Effective mass along ∇x from the ground state's density, in a face-centred cubic lattice with space group Fm3̄

In the infinite continuum, H = −∇² + (∇²√ρ)/√ρ has ground state √ρ, where

ρ = 1 − 0.6 C₁ − 0.06 C₂
C₁ = cos x cos y cos z
C₂ = cos(4x + 2z) + cos(4x − 2z) + cyclic

For small k along ∇x the lowest band is φ|k|². Bound φ = m/m*, which is also a mean-field condensate's superfluid fraction at this density. “+ cyclic” adds the two images, under x → y → z → x, of all the terms before it in its sum.

Bounds and percentage ranges are rounded outwards (lower limits down, upper ones up). Percentages come from the printed numbers.

For periodic u, the state √ρ exp(iκ(x + u)) has energy κ²J, where J = ⟨ρ|∇(x + u)|²⟩ is a mean over the cell. The best u is exact to order κ², so φ = min J. Subdivision and a term-by-term estimate prove 0.04 ≤ ρ ≤ 1.5, so φ ≥ 0.04. By Cauchy–Schwarz, any conserved current also gives a lower bound. A uniform one gives φ ≥ 1/⟨1/ρ⟩ ≥ 0.92, and straight streamlines (Leggett) the mean of each line's harmonic mean, φ ≥ 0.93. At fixed x, ρ averages to 1, so no u(x) improves on φ ≤ 1.

Any u has a residual r = ∇·ρ∇(x + u), and correcting it would lower J by exactly ⟨r (−∇·ρ∇)⁻¹ r⟩. Replacing ρ there by its extremes puts the minimum between J − R/0.04 and J − R/1.5, where R = ⟨r (−∇²)⁻¹ r⟩. These 29 waves are needed, with −∇²f = tf:

wave | t | mean square
f₁ = sin x cos y cos z | 3 | 1/8
f₂ = sin 4x cos 2z | 20 | 1/4
f₃ = sin 2x cos 4y | 20 | 1/4
f₄ = sin 2x | 4 | 1/2
f₅ = sin 2x cos 2y | 8 | 1/4
f₆ = sin 2x cos 2z | 8 | 1/4
f₇ = sin 3x cos y cos z | 11 | 1/8
f₈ = sin x cos 3y cos z | 11 | 1/8
f₉ = sin x cos y cos 3z | 11 | 1/8
f₁₀ = sin 2x cos 2y cos 2z | 12 | 1/8
f₁₁ = sin 4x | 16 | 1/2
f₁₂ = sin 3x cos 3y cos z | 19 | 1/8
f₁₃ = sin 3x cos y cos 3z | 19 | 1/8
f₁₄ = sin x cos 3y cos 3z | 19 | 1/8
f₁₅ = sin 4x cos 2y cos 2z | 24 | 1/8
f₁₆ = sin 2x cos 4y cos 2z | 24 | 1/8
f₁₇ = sin 2x cos 2y cos 4z | 24 | 1/8
f₁₈ = sin 5x cos y cos z | 27 | 1/8
f₁₉ = sin x cos 5y cos z | 27 | 1/8
f₂₀ = sin x cos y cos 5z | 27 | 1/8
f₂₁ = sin 5x cos y cos 3z | 35 | 1/8
f₂₂ = sin 3x cos 5y cos z | 35 | 1/8
f₂₃ = sin x cos 3y cos 5z | 35 | 1/8
f₂₄ = sin 6x cos 4y cos 2z | 56 | 1/8
f₂₅ = sin 4x cos 2y cos 6z | 56 | 1/8
f₂₆ = sin 2x cos 6y cos 4z | 56 | 1/8
f₂₇ = sin 8x | 64 | 1/2
f₂₈ = sin 8x cos 4z | 80 | 1/4
f₂₉ = sin 4x cos 8y | 80 | 1/4

∇x·∇C₁ = −f₁ and ∇x·∇C₂ = −8 f₂ − 4 f₃. So u = 0 has r = 0.6 f₁ + 0.48 f₂ + 0.24 f₃ and R = 0.6²×(1/8)/3 + 0.48²×(1/4)/20 + 0.24²×(1/4)/20 ≈ 0.01860, giving 0.535 ≤ φ ≤ 0.988, which gains nothing from below. Next vary u in f₁, f₂ and f₃.

−∇·(C₁∇f₁) = (1/4) f₄ + (1/2) f₅ + (1/2) f₆ + (3/4) f₁₀
−∇·(C₂∇f₁) = (3/2) f₇ + (3/2) f₈ − (3/2) f₉ + (1/2) f₁₂ − (1/2) f₁₃ + (1/2) f₁₄ + (5/2) f₁₈ − (5/2) f₁₉ + (5/2) f₂₀ + (9/2) f₂₁ + (9/2) f₂₂ + (9/2) f₂₃
−∇·(C₁∇f₂) = (7/2) f₇ + (9/2) f₁₃ + (11/2) f₁₈ + (13/2) f₂₁
−∇·(C₂∇f₂) = 12 f₁₅ + 12 f₁₆ + 28 f₂₄ + 28 f₂₅ + 16 f₂₇ + 20 f₂₈
−∇·(C₁∇f₃) = (7/2) f₈ + (9/2) f₁₂ + (11/2) f₁₉ + (13/2) f₂₂
−∇·(C₂∇f₃) = 4 f₁₁ − 12 f₁₆ + 12 f₁₇ + 28 f₂₄ + 28 f₂₆ + 20 f₂₉

With coefficients c₁, c₂ and c₃, J = 1 − 0.15 c₁ − 0.24 c₂ − 0.12 c₃ + 0.375 c₁² + 5 c₂² + 5 c₃². Near its minimum, u = 0.2 f₁ + 0.02 f₂ + 0.01 f₃ has J ≈ 0.9815 and
r = 0.08 f₂ + 0.04 f₃ + 0.03 f₄ + 0.06 f₅ + 0.06 f₆ + 0.06 f₇ + 0.039 f₈ − 0.018 f₉ + 0.09 f₁₀ + 0.0024 f₁₁ + 0.033 f₁₂ + 0.048 f₁₃ + 0.006 f₁₄ + 0.0144 f₁₅ + 0.0072 f₁₆ + 0.0072 f₁₇ + 0.096 f₁₈ + 0.003 f₁₉ + 0.03 f₂₀ + 0.132 f₂₁ + 0.093 f₂₂ + 0.054 f₂₃ + 0.0504 f₂₄ + 0.0336 f₂₅ + 0.0168 f₂₆ + 0.0192 f₂₇ + 0.024 f₂₈ + 0.012 f₂₉.
Then R ≈ 0.000772 (its largest parts being 15% from f₅, 15% from f₆ and 15% from f₄), so 0.962 ≤ φ ≤ 0.981. The best u has the symmetry of ∇x·∇ρ, and all such waves up to a cutoff give:

symmetrized waves in u | J ≤ | φ ≥ | φ ≤ | width/(1 − φ) | time
16 with t ≤ 20 | 0.9807 | 0.9742 | 0.9806 | 32% | 1 ms
39 with t ≤ 40 | 0.9804 | 0.9790 | 0.9804 | 7.1% | 11 ms
87 with t ≤ 72 | 0.98032 | 0.97989 | 0.98031 | 2.1% | 3 ms
193 with t ≤ 123 | 0.980286 | 0.980216 | 0.980284 | 0.34% | 4 ms
421 with t ≤ 211 | 0.980279 | 0.980264 | 0.980279 | 0.076% | 26 ms

So 1.020117 ≤ m*/m ≤ 1.020134. Second order in ρ − 1 gives 1 − 0.01860, which is provably too high, by 5.6% to 5.8% of 1 − φ.

Changing the modulation gives:

ρ | second order | certified φ
1 − 0.3 C₁ − 0.03 C₂ | 0.9954 | [0.9952, 0.9953]
1 − 0.06 C₂ | 0.9964 | [0.9963, 0.9964]
1 − 0.6 C₁ | 0.9850 | [0.9845, 0.9846]